Closed-form bounds for a C₂₂H₁₆ hydrocarbon with four hexagons in the Hubbard model

The molecule is C₂₂H₁₆, with the SMILES C=Cc1ccc2ccc3ccc4ccc(C=C)cc4c3c2c1. Its 22 carbons, numbered in that order, have one π orbital each, and the 25 bonds are 1–2–…–17, 18–19–20–21–22, 3–22, 6–21, 9–20, 12–19 and 15–18. The Hamiltonian is H = −t Σ hᵢⱼ + U Σ nᵢ↑nᵢ↓, where hᵢⱼ = Σσ (c†ᵢσ cⱼσ + h.c.) hops along a bond. Here t = 1 and U = 6, so energies are in units of t.

We bracket E₀, the lowest energy of this finite lattice model with 22 π electrons, from the bond graph and its spectrum. Working figures are rounded, while bounds come from interval arithmetic.

Bounds are rounded outwards (lower ones down, upper ones up), and working figures to the nearest. Gaps and percentages come from the printed bounds, and a percentage after “at least” is rounded down.

The graph is bipartite, with the 11 atoms 1, 3, 5, 7, 9, 11, 13, 15, 17, 19 and 21 on one sublattice and 11 on the other, so by Lieb's theorem the ground state has spin 0. Its adjacency matrix A has no zero eigenvalues, and the eigenvalues are ±x, where y = x² solves y¹¹ − 25y¹⁰ + 264y⁹ − … − 64 = 0. So x = 2.5243, 2.2143, 1.9319, 1.6751, 1.4142 (twice), 1 (twice), 0.7923, 0.5392 and 0.5176. Dropping the repulsion gives E₀ ≥ −2Σx ≥ −30.047.

Langer and Mattis's bound splits H − 33 by spin, into two copies of Tσ + 1.5Σsᵢ(nᵢσ − ½), where Tσ is one spin's hopping and sᵢ = 2nᵢ,−σ − 1 = ±1 is conserved. With s the diagonal matrix of those signs, each is at least −½tr√(A² + 2.25 − 1.5(As + sA)). Changing sign on one sublattice reverses only the last term, so by concavity it can be dropped:
E₀ ≥ 33 − tr√(A² + 2.25) ≈ 33 − 2(2.9363 + 2.6745 + 2.4459 + 2.2485 + 2×2.0615 + 2×1.8028 + 1.6964 + 1.5940 + 1.5868) = −12.8220, and the certified bound is E₀ ≥ −12.823.

Counting closed walks avoids the eigenvalues. From tr A² = 50, Jensen's inequality gives E₀ ≥ 33 − 22√(25/11 + 2.25) ≥ −13.787. The graph has 25 bonds, 36 two-bond paths, 52 three-bond paths, eight three-armed stars and four 6-cycles, so tr A⁴ = 2×25 + 4×36 = 194 and tr A⁶ = 2×25 + 12×36 + 6×52 + 12×8 + 12×4 = 938. The Gauss rule with these moments of y = x² has nodes at the roots of 221y² − 1367y + 1158, 1.013 and 5.173, with weights 15.337 and 6.663. It can only overestimate √(y + 2.25), whose fourth derivative is negative, so E₀ ≥ −12.858, which recovers 96% of the 0.964 that Jensen lost.

For upper bounds, let the two spins fill the negative levels of −A with opposite staggered potentials ±Δ. At Δ = 2.6, with ω = √(x² + Δ²), each eigenvalue ±x contributes −x²/ω to the hopping energy and Δ/ω to the total staggered moment.

x | eigenvalues | ω | x²/ω | Δ/ω
2.5243 | 2 | 3.6238 | 1.7584 | 0.7175
2.2143 | 2 | 3.4151 | 1.4357 | 0.7613
1.9319 | 2 | 3.2392 | 1.1522 | 0.8027
1.6751 | 2 | 3.0929 | 0.9072 | 0.8406
1.4142 | 4 | 2.9597 | 0.6757 | 0.8785
1.0000 | 4 | 2.7857 | 0.3590 | 0.9333
0.7923 | 2 | 2.7180 | 0.2310 | 0.9566
0.5392 | 2 | 2.6553 | 0.1095 | 0.9792
0.5176 | 2 | 2.6510 | 0.1011 | 0.9808

The hopping energy is −15.5290, and the moment per atom is m = 0.87839. Each atom's double occupancy is (1 − mᵢ²)/4, and uneven moments only lower the total, so this spin-density wave's repulsion is at most 33(1 − m²) ≈ 7.5382, and E₀ ≤ −7.990. A self-consistent unrestricted determinant reaches −8.019, with |n↑ − n↓| = 0.94 (1, 17), 0.89 (2, 4, 5, 7, 8, 10, 11, 13, 14, 16, 18, 22), 0.85 (20) and 0.84 (3, 6, 9, 12, 15, 19, 21) on the atoms in brackets.

A product of singlets puts the six-electron ground state on the hexagons {3, 4, 5, 6, 21, 22} and {9, 10, 11, 12, 19, 20} (at most −2.6485 each) and the two-electron one on 1–2, 7–8, 13–14, 15–18 and 16–17 (3 − √13 = −0.6056 each). The other eight bonds average to zero, so E₀ ≤ −8.324.

With the product of singlets, −12.823 ≤ E₀ ≤ −8.324, a gap of 54% of that state's binding energy from separate atoms. A matrix-product state of bond dimension 200 reaches −10.242, so at least 42% of that gap is on the upper side. Redoing the closed-form constructions at other U, with Δ retuned (to 0, the free determinant, for U ≤ 2), gives:

U | E₀ ≥ | ≤ spin-density wave | ≤ product of singlets | gap to the best of these
0.5 | −27.459 | −27.296 | −23.378 | 0.60%
1 | −25.182 | −24.546 | −21.009 | 2.6%
2 | −21.431 | −19.046 | −16.999 | 13%
4 | −16.204 | −11.447 | −11.479 | 41%
8 | −10.508 | −6.100 | −6.456 | 63%
16 | −5.919 | −3.105 | −3.351 | 77%